Raising a 2-RDM bound without knowing the answer: 5 electrons in 5 orbitals of ON···H···H with H1 1.07 Å from N and 2.07 Å from H4

The reacting complex ON···H···H, with H1 1.07 Å from N and 2.07 Å from H4, in a straight line. Bond lengths in Å: N–O 1.20. We keep 5 electrons in 5 atom-centred combinations of ROHF/6-31G* orbitals of the doublet, and freeze the other 12. They are 1 = p(N), 2 = p(O), 3 = s(H1), 4 = sp(N→H1), 5 = s(H4).

H = Σ h_pq E_pq + ½ Σ (pq|rs)(E_pq E_rs − δ_qr E_ps), where E_pq = a_p†a_q + b_p†b_q, and a and b annihilate up and down electrons. Our bounds are for this finite model, defined by these rounded integrals, with h_pq = h_qp, (pq|rs) = (qp|rs) = (rs|pq) and all others zero. All energies are in millihartree.
h11 = −2196, h22 = −1875, h33 = −1887, h44 = −2474, h55 = −1249, h12 = −148, h34 = −431, h35 = −50, h45 = 27
(11|11) = 739, (11|22) = 393, (11|33) = 397, (11|44) = 720, (11|55) = 167, (22|22) = 811, (22|33) = 268, (22|44) = 378, (22|55) = 140, (33|33) = 782, (33|44) = 515, (33|55) = 264, (44|44) = 952, (44|55) = 185, (55|55) = 637
(12|12) = 7, (13|13) = 5, (14|14) = 69, (23|23) = 1, (24|24) = 1, (34|34) = 17, (35|35) = 3, (45|45) = 1
(11|12) = −11, (11|34) = −13, (11|35) = −7, (11|45) = 2, (22|12) = −13, (22|34) = −8, (22|35) = −1, (22|45) = −2, (33|12) = −3, (33|34) = 37, (33|35) = −16, (33|45) = −6, (44|12) = −16, (44|34) = 6, (44|35) = −13, (44|45) = 2, (55|34) = −1, (55|35) = −8, (55|45) = 10
(12|34) = 1, (13|14) = 3, (14|15) = 2, (14|23) = 1, (14|24) = −5, (34|35) = −3, (34|45) = −1, (35|45) = −1

We want a good lower bound on the energy E of the lowest doublet, and will compare with a trial state only at the end. The variational 2-RDM (two-electron reduced density matrix) lower bound, or bootstrap, is a semidefinite program. Its unknowns are the one- and two-body moments (expectation values), and it minimizes ⟨H⟩ under conditions that the true state meets. The moments that it finds, the minimizer, need not be those of any state. They can be taken real, and averaged over spin rotations and the changes of orbitals' signs that leave H unchanged. For an open shell, averaging over rotations makes the program smaller but the bound weaker. We start with the sum rules ⟨N⟩ = 5, ⟨E_pq N⟩ = 5⟨E_pq⟩ and ⟨S²⟩ = ¾, and with ⟨O†O⟩ ≥ 0 for every O that removes two electrons (the P condition), adds two (Q) or moves one (G). At each step we try further conditions, going on to larger ones, up to a limit, if none gains much. We shortlist them by their results, and from that list keep the cheapest that gains at least two thirds as much as the best.

For orbital 1, say, α1 = a1†a1, β1 = b1†b1, α1′ = 1 − α1, n1 = E11, m1 = 2 − n1, q1 = n1 − 1, S1 is its spin, and s1 projects on single occupation. Numbers are computed in floating point unless they are called proved. Proved bounds are rounded outwards. Unproved energies and gains can be off by 1 in their last digit, as we round them so that they add up. Working uses the printed numbers, an expectation value given without working uses the unrounded moments, and a 0 may be a small number rounded.

Step 1. P, Q and G give −7229.324. We show a few of the moments, rounded, in units of 10⁻⁴.
moment | meaning | minimizer
q4 | excess electrons in sp(N→H1) | 2004
q3 | excess electrons in s(H1) | −1919
q2 | excess electrons in p(O) | 1253
q3q4 | excess electrons in s(H1) times excess electrons in sp(N→H1) | −4177
q1q2 | excess electrons in p(N) times excess electrons in p(O) | −2885
q1q4 | excess electrons in p(N) times excess electrons in sp(N→H1) | −561
S1·S2 | spin correlation of p(N) and p(O) | −5333
S3·S4 | spin correlation of s(H1) and sp(N→H1) | −4275
S1·S4 | spin correlation of p(N) and sp(N→H1) | 273
E43 | an electron from s(H1) to sp(N→H1) | 9498
E21E43 | electrons from p(N) to p(O) and from s(H1) to sp(N→H1) | 9034
E21 | an electron from p(N) to p(O) | 8797

Erdahl's T1 condition is ⟨O†O + OO†⟩ ≥ 0 for any sum O of products of three annihilators. The three-body terms cancel. T2 is like T1, but for products of a creator followed by two annihilators. The negative eigenvalues of the whole T1 matrix, over spin orbitals, add up to −983 in those units, with most weight on products of the orbitals 125 (19%), 345 (19%), 134 (8%) and 124 (7%). Those of T2 add up to −3886, led by 5†12 (5%), 2†34 (4%), 5†34 (4%) and 1†34 (4%).

To find the numbered tests, we scan thousands of simple inequalities at the minimizer, and pick a few that it breaks, favouring short ones with a large estimated gain.

(1) This tests the amplitude for moving two electrons from p(N) to s(H1) and sp(N→H1) with the T2 operators u = b3†a1a2 and v = b1†a2a4, writing (u,v) for ⟨u†v + vu†⟩.
(u,u) = ⟨α1α2β3′ + α1′α2′β3⟩ = ⟨¼ + ¼ q1q2 − ¼ q1q3 − ¼ q2q3 + ⅓ S1·S2 + ⅓ S1·S3 + ⅓ S2·S3⟩ = 2500 + ¼(−2885) − ¼(520) − ¼(−514) + ⅓(−5333) + ⅓(−270) + ⅓(266) = −1.75, which is already impossible
(v,v) = ⟨β1′α2α4 + β1α2′α4′⟩ = ⟨¼ − ¼ q1q2 − ¼ q1q4 + ¼ q2q4 + ⅓ S1·S2 + ⅓ S1·S4 + ⅓ S2·S4⟩ = 2500 − ¼(−2885) − ¼(−561) + ¼(553) + ⅓(−5333) + ⅓(273) + ⅓(−270) ≈ 1723
(u,v) = ⟨a4†b3†b1a1⟩ = ⟨½ E31E41⟩ = ½(−238) = −119
For O = 20u + v, (O,O) = 400(−1.75) + 1723 + 40(−119) = −3737, which is impossible.

(2) An odd number of electrons in s(H4) leaves a net spin. With Y = q5 and T = 2 S1 + 2 S2 − S5, Y + 2Tz is odd, so its square is at least 1, and averaging over rotations gives 3Y² + 4T² ≥ 3.
⟨Y²⟩ = ⟨1 − s5⟩ = 10000 − 9881 = 119
⟨T²⟩ = ⟨3 s1 + 3 s2 + ¾ s5 + 8 S1·S2 − 4 S1·S5 − 4 S2·S5⟩ = 3(7110) + 3(7115) + ¾(9881) + 8(−5333) − 4(36) − 4(100) ≈ 6878
⟨3Y² + 4T² − 3⟩ = 3(119) + 4(6878) − 30000 = −2131, which is impossible.

T2′ extends T2 by letting each of its two squares add its own single annihilators, on any of the same orbitals, to O.
(3) This tests the amplitude for moving two electrons from p(N) and p(O) to sp(N→H1) with the T2′ operators u = E41a2, v = E42a1 and w = a2E24.
(u,u) = ⟨½ + ½ q1q2 − ½ q1q4 − ½ q2q4 − 2 S1·S4⟩ = 5000 + ½(−2885) − ½(−561) − ½(553) − 2(273) = 3015.5
(v,v) = ⟨½ + ½ q1q2 − ½ q1q4 − ½ q2q4 − 2 S2·S4⟩ = 5000 + ½(−2885) − ½(−561) − ½(553) − 2(−270) = 4101.5
(w,w) = ⟨½ − ½ q2 + ½ s2 − 2 S2·S4⟩ = 5000 − ½(1253) + ½(7115) − 2(−270) = 8471
(u,v) = ⟨−¼ − ¼ q1q2 + ¼ q1q4 + ¼ q2q4 − S1·S2 + S1·S4 + S2·S4⟩ = −2500 − ¼(−2885) + ¼(−561) + ¼(553) − (−5333) + 273 + (−270) ≈ 3555
(u,w) = ⟨E41E42⟩ = 317
(v,w) = ⟨−½ E41E42⟩ = −½(317) = −158.5
For O = 20u − 17v − w, (O,O) = 400(3015.5) + 289(4101.5) + 8471 − 680(3555) − 40(317) + 34(−158.5) = −35464.5, which is impossible.

Braces limit O to some orbitals. Three sets in braces give the orbitals for each of O's three factors. Doublet or quartet limits O to that spin.
A condition's cost is its number of Lagrange multipliers: one for an equation or inequality, and r(r + 1)/2 for each spin block with r rows, which makes 1000 for P, Q and G. Its least eigenvalue is that of its matrix at the current minimizer, in the moments' units, with a row for each distinct product of operators. Its gain is the rise in the bound when we add it and solve again.
To search for good orbitals for a type of condition, we estimate the gains of many choices, solve with up to three of the most promising, and list the best. Other candidates may just take the orbitals of a numbered test. In all we solve with 18 conditions, and list 10.
condition | cost | least eigenvalue | gain
(2) alone | 1 | – | 0.098
(1) alone | 1 | – | 0.212
(3) alone | 1 | – | 0.301
(1) with any coefficients | 3 | −9.9 | 0.212
(3) with any coefficients | 6 | −51 | 0.308
(2) for every choice of orbitals | 30 | – | 0.098
doublet T2 on {3,4}†{1,2}{1,2} | 36 | −35 | 0.992
T1 on {1,2,4} | 37 | −17 | 0.640
T2 on {3,4}†{1,2}{1,2} | 39 | −35 | 0.992
quartet T2 on {1,3,4}†{1,4}{2,4} | 45 | −17 | 0.333
We keep doublet T2 on {3,4}†{1,2}{1,2}, and the bound rises to −7228.332.

Step 2. From here on we mostly pick moments that have changed a lot, or that a test below depends on.
moment | meaning | last minimizer | minimizer
q1q2 | excess electrons in p(N) times excess electrons in p(O) | −2885 | −2902
S1·S5 | spin correlation of p(N) and s(H4) | 36 | −219
S2·S5 | spin correlation of p(O) and s(H4) | 100 | 411
E43 | an electron from s(H1) to sp(N→H1) | 9498 | 9510
E53 | an electron from s(H1) to s(H4) | 1066 | 1107

The negative eigenvalues of T1 add up to −1042, led by 125 (30%), 345 (24%), 134 (6%) and 234 (5%). Those of T2 add up to −3576, led by 5†12 (9%), 5†34 (7%), 2†25 (6%) and 3†35 (4%).

(4) This tests the spins and occupations of p(N), p(O) and s(H4) with the T2 operators u = a5†a1a2, v = b5†a1b2 and w = b5†b1a2.
(u,u) = ⟨α1α2α5′ + α1′α2′α5⟩ = ⟨¼ + ¼ q1q2 − ¼ q1q5 − ¼ q2q5 + ⅓ S1·S2 − ⅓ S1·S5 − ⅓ S2·S5⟩ = −56, which is already impossible
(v,v) = ⟨α1β2β5′ + α1′β2′β5⟩ = ⟨¼ + ¼ q1q2 − ¼ q1q5 − ¼ q2q5 − ⅓ S1·S2 + ⅓ S1·S5 − ⅓ S2·S5⟩ = 3333
(w,w) = ⟨β1α2β5′ + β1′α2′β5⟩ = ⟨¼ + ¼ q1q2 − ¼ q1q5 − ¼ q2q5 − ⅓ S1·S2 − ⅓ S1·S5 + ⅓ S2·S5⟩ = 3753
(u,v) = ⟨a2†b5†b2a5⟩ = ⟨−⅔ S2·S5⟩ = −274
(u,w) = ⟨a1†b5†b1a5⟩ = ⟨−⅔ S1·S5⟩ = 146
(v,w) = ⟨−a1†b2†b1a2⟩ = ⟨⅔ S1·S2⟩ = −3535
For O = 9u + 5v + 4w, (O,O) = 81(−56) + 25(3333) + 16(3753) + 90(−274) + 72(146) + 40(−3535) = −16711, which is impossible.

We can ask that a few orbitals have a positive reduced density matrix, with only the electron numbers and spins that the other orbitals can complete. Its higher moments are new unknowns, shared with any other condition on those orbitals. A density matrix has a row for each allowed state. Higher moments are chosen to make the least eigenvalue as large as possible, even where kept conditions share them.
We solve with 19 conditions, and list 10.
condition | cost | least eigenvalue | gain
(4) with any coefficients | 6 | −138 | 0.126
T2 on {5}†{2}{1,2} | 7 | −142 | 0.131
T1 on {3,4,5} | 37 | −62 | 0.204
T2 on {3,4}†{1,2}{1,2} | 39 | 0 | 0.000
quartet T2 on {2,3}†{1,3,4}{2,3,4} | 78 | −13 | 0.155
doublet T2 on {3,4,5}†{1,2}{1,2} | 78 | −196 | 0.300
density matrix of {1,2,5} | 103 | −24 | 0.176
density matrix of {1,2,4} | 103 | −0.95 | 0.480
T1 on {1,3,4,5} | 220 | −62 | 0.684
quartet T2 on {2,3,5}†{3,4}{1,2,4,5} | 231 | −61 | 0.622
The last addition has cut the gain of T2 on {3,4}†{1,2}{1,2} from 0.992 to 0.000. We keep the density matrix of {1,2,4}, and the bound rises to −7227.852.

Step 3.
moment | meaning | last minimizer | minimizer
q3q5 | excess electrons in s(H1) times excess electrons in s(H4) | −57 | −52
S1·S5 | spin correlation of p(N) and s(H4) | −219 | −127
S4·S5 | spin correlation of sp(N→H1) and s(H4) | 122 | −7
E43 | an electron from s(H1) to sp(N→H1) | 9510 | 9516
E51E25 | electrons from p(N) to s(H4) and from s(H4) to p(O) | −4434 | −4245

The negative eigenvalues of T1 add up to −1060, led by 125 (34%), 345 (33%), 234 (6%) and 134 (5%). Those of T2 add up to −3592, led by 5†12 (10%), 5†34 (9%), 2†25 (6%) and 3†35 (5%).

(5) This tests the spins and occupations of p(N), p(O) and s(H4) with the T2 operators u = E52a1, v = E51a2, w = E51a1 and x = E52a2.
(u,u) = ⟨½ + ½ q1q2 − ½ q1q5 − ½ q2q5 − 2 S2·S5⟩ = 2781
(v,v) = ⟨½ + ½ q1q2 − ½ q1q5 − ½ q2q5 − 2 S1·S5⟩ = 3814
(w,w) = ⟨½ − ½ s1 − ½ q1q5⟩ = 1434
(x,x) = ⟨½ − ½ s2 − ½ q2q5⟩ = 1475
(u,v) = ⟨−¼ − ¼ q1q2 + ¼ q1q5 + ¼ q2q5 − S1·S2 + S1·S5 + S2·S5⟩ = 3776
(u,w) = ⟨½ E21 − ½ E21m1 + ½ E51E25⟩ = −412
(u,x) = ⟨−½ E21 + ½ E21n2 − ½ E21q5 − ½ E51E25⟩ = 465
(v,w) = ⟨−½ E21m1 − ½ E21q5 − ½ E51E25⟩ = −515
(v,x) = ⟨½ E21n2 + ½ E51E25⟩ = 568
(w,x) = ⟨½ E21²⟩ = 1294
For O = 8u − 7v − w + x, (O,O) = 64(2781) + 49(3814) + 1434 + 1475 − 112(3776) − 16(−412) + 16(465) + 14(−515) − 14(568) − 2(1294) = −58851, which is impossible.

(6) An odd number of electrons in s(H1), sp(N→H1) and s(H4) leaves a net spin. With Y = q3 + q4 − q5 and T = S3 + S4 + S5, Y + 2Tz is odd, so 3Y² + 4T² ≥ 3.
⟨Y²⟩ = ⟨3 − s3 − s4 − s5 + 2 q3q4 − 2 q3q5 − 2 q4q5⟩ = 30000 − 5738 − 5717 − 9874 + 2(−4209) − 2(−52) − 2(−62) = 481
⟨T²⟩ = ⟨¾ s3 + ¾ s4 + ¾ s5 + 2 S3·S4 + 2 S3·S5 + 2 S4·S5⟩ = ¾(5738) + ¾(5717) + ¾(9874) + 2(−4241) + 2(−268) + 2(−7) ≈ 6965
⟨3Y² + 4T² − 3⟩ = 3(481) + 4(6965) − 30000 = −697, which is impossible.

We solve with 13 conditions, and list 8.
condition | cost | least eigenvalue | gain
(6) alone | 1 | – | 0.027
(5) alone | 1 | – | 0.135
(6) for every choice of orbitals | 30 | – | 0.027
T1 on {1,4}{3,4}{2,3,5} | 218 | −87 | 0.691
T1 on {1,3,4,5} | 220 | −86 | 0.570
quartet T2 on {1,2,3,5}†{2,4,5}{3,4,5} | 300 | −84 | 0.490
density matrices of {1,2,3}, {1,2,5} and {3,4,5} | 309 | −18 | 0.566
T2 on {1,3,4,5}†{3,4}{3,5} | 484 | −87 | 0.297
We keep T1 on {1,4}{3,4}{2,3,5}, and the bound rises to −7227.161.

Step 4.
moment | meaning | last minimizer | minimizer
S2·S5 | spin correlation of p(O) and s(H4) | 390 | 127
S3·S5 | spin correlation of s(H1) and s(H4) | −268 | −199
S4·S5 | spin correlation of sp(N→H1) and s(H4) | −7 | 181
E21 | an electron from p(N) to p(O) | 8800 | 8815
E43 | an electron from s(H1) to sp(N→H1) | 9516 | 9519

The negative eigenvalues of T1 add up to −396, led by 345 (14%), 134 (12%), 234 (10%) and 125 (8%). Those of T2 add up to −1477, led by 5†34 (5%), 4†45 (5%), 3†35 (4%) and 2†34 (4%).

We solve with 6 conditions, and list 4.
condition | cost | least eigenvalue | gain
density matrices of {1,2,5} and {3,4,5} | 206 | −5.1 | 0.171
doublet T2 on {1,2,5}†{3,4}{1,3,4,5} | 666 | −52 | 0.144
all of T1 | 875 | −48 | 0.541
T2 on {1,2,3,4,5}†{3,4}{3,4,5} | 940 | −52 | 0.143
We keep all of T1, and the bound rises to −7226.620.

Step 5.
moment | meaning | last minimizer | minimizer
S1·S5 | spin correlation of p(N) and s(H4) | −114 | 20
S2·S5 | spin correlation of p(O) and s(H4) | 127 | −19
S3·S5 | spin correlation of s(H1) and s(H4) | −199 | −95
E21 | an electron from p(N) to p(O) | 8815 | 8826
E43 | an electron from s(H1) to sp(N→H1) | 9519 | 9527

The whole T1 matrix has hardly any negative part. The negative eigenvalues of T2 add up to −34, led by 4†34 (16%), 3†34 (6%), 1†12 (4%) and 4†45 (4%).

We solve with 7 conditions, and list 5.
condition | cost | least eigenvalue | gain
T1 on {1,2,3,4} | 220 | 0.01 | 0.000
density matrices of {1,2,3}, {1,2,5} and {1,3,4} | 309 | 0 | 0.000
density matrices of {1,2,3}, {1,2,5}, {1,3,4} and {1,3,5} | 412 | −0.02 | 0.003
quartet T2 | 1275 | −1.3 | 0.040
T2′ on {1,2,3,4} | 2928 | −0.81 | 0.008
We keep quartet T2, and the bound rises to −7226.580.

We stop here, as the conditions' gains have become small next to their total so far.

How much is still missing? The bound has risen by 2.744, while the sum of T2's negative eigenvalues, in units of 10⁻⁴, has gone from −3886 to −17. But that sum can't see what T2 itself misses, so a small one doesn't mean a small gap. To know, we need an upper bound.
A configuration lists the number of electrons in each orbital. The upper bound comes from a trial state, here the lowest doublet eigenvector, at −7226.423. Its main configurations, with their weights rounded down, are 11111 40.5%, 11021 21.2%, 02111 11.0%, 11201 8.4%, 02021 7.5%, 20111 4.8%. So the gap was 2.901 and is now 0.157, with 95% of it closed.

These five additions cost 2507. Leaving out each addition in turn would lose 0.000, 0.063, 0.000, 0.130 and 0.040. So T1 on {1,4}{3,4}{2,3,5}, for one, could now be dropped. For comparison, P, Q and G would leave 0.256 with all of T1 at a cost of 875, or 0.031 with all of T2′ at a cost of 10455.

For the member of the multiplet with Sz = S, which S₊ annihilates, instead of the average over rotations, P, Q and G alone would cost 2795 and leave an energy gap of 2.441.

For the conditions that we kept, the Lagrange multipliers write H as a constant plus terms with nonnegative expectation values (a sum-of-squares certificate, too long to print). Rounding them and the trial state, checking in exact arithmetic and rounding the result outwards proves −7226.581 ≤ E ≤ −7226.422.
Evaluating the certificate in the trial state shows where the remaining gap is, rounded so as to add up: 0.024 in P, 0.003 in Q, 0.076 in G, 0.010 in the density matrix of {1,2,4}, 0.037 in all of T1 and 0.007 in quartet T2. The other conditions have under 0.001 each.